Extinction rate of a population with threshold infection, coalescence and death by crowding

Each site of an infinite chain is empty (0) or holds a particle (1). Strings of adjacent sites change as follows:
1 → 0 at rate 1
100 → 110, 001 → 011 and 101 → 111 at rate 0.5 each
11 → 10 and 11 → 01 at rate 0.5 each
111 → 101 at rate 0.5
Bound the gap α above the empty state: the supremum of the rates at which the mean particle number decays exponentially from every finite start.

Bounds are rounded outwards (lower ones down, upper ones up). The percentage width comes from the printed bounds.

Let [w] count the occurrences of a pattern w, with * for any site, and let a prime denote the expected rate of change. Empty sites can be eliminated, as in [10] = [1] − [11]. Then
[1]′ = −2[11] − 0.5[1*1]
[11]′ = [1] − 4[11] − 2[111]
[1*1]′ = [11] − 2[1*1] − 2[111] + [1**1] − 1.5[1*11] − 1.5[11*1]
[111]′ = [11] + 0.5[1*1] − 7[111] − 2[1111]

Lower bounds. These equations need not close. It is enough to find a combination F, at least a multiple of the particle number, with F′ ≤ −γF in every finite configuration; then α ≥ γ.
- F = [1] has F′ = −2[11] − 0.5[1*1]. On the configurations 1, 11, 101, 111, 1001, 1011, 1101, 1111, −F′/F is 0, 1.00, 0.25, 1.50, 0, 0.83, 0.83, 1.75. In general −F′ = 2[11] + 0.5[101] + 0.5[111] ≥ 0, which does not show decay.
- F = 20[1] − 9[11] = 11[1] + 9[01] has F′ = −9[1] − 4[11] − 10[1*1] + 18[111]. On the configurations 1, 11, 101, 111, 1001, 1011, 1101, 1111, −F′/F is 0.45, 0.71, 0.70, 0.64, 0.45, 0.80, 0.80, 0.60. In general −F′ − 0.45F = 0.05[11] + 8[011] + 10[101] ≥ 0, so α ≥ 0.45.
- F = 30[1] − 17[11] − 5[1*1] + 6[111] = 14[1] + 10[01] + 5[001] + [010] has F′ = −17[1] + 9[11] − 2[1*1] + 2[111] − 5[1**1] + 7.5[1*11] + 7.5[11*1] − 12[1111]. On the configurations 1, 11, 101, 111, 1001, 1011, 1101, 1111, −F′/F is 0.57, 0.58, 0.65, 0.58, 0.65, 0.61, 0.61, 0.61. In general −F′ − 0.56F = 0.2[1] + 0.14[11] + 0.2[0011] + 2.5[0101] + 0.18[0110] + 5[1001] + 2.3[1010] + 1.82[1111] ≥ 0, so α ≥ 0.56.

Upper bounds. Ending the process once its particles span more than 3 sites only speeds the decay. The shapes 1, 11, 101, 111 then have the generator G = [[−2,1,0,0], [3,−4,0,1], [2,0,−3.5,0.5], [0,3,2.5,−6.5]]. The vector f = (45, 56, 41, 47) has −Gf = (34, 42, 30, 35) ≤ 0.756f, so α ≤ 0.756. Widths 2, 4, 6, 9, 12 with f optimized give 1.00, 0.661, 0.603, 0.5878, 0.58619 (the last in 4 s).

An F with F′ ≥ −γF likewise gives α ≤ γ. Linear programs over the patterns up to each length, verified in integers, give:
length | α ≥ | α ≤ | seconds
1 | none | 2.50 | 0.2
2 | 0.450 | 1.00 | 0.2
3 | 0.571 | 0.728 | 0.2
4 | 0.5841 | 0.639 | 0.2
5 | 0.58569 | 0.609 | 0.3
6 | 0.58594 | 0.5960 | 0.6
8 | 0.58600 | 0.5881 | 11

So 0.58600 ≤ α ≤ 0.58619, a width of 0.032% of the upper bound. Of the lengths tried, 2 is the first to prove exponential extinction.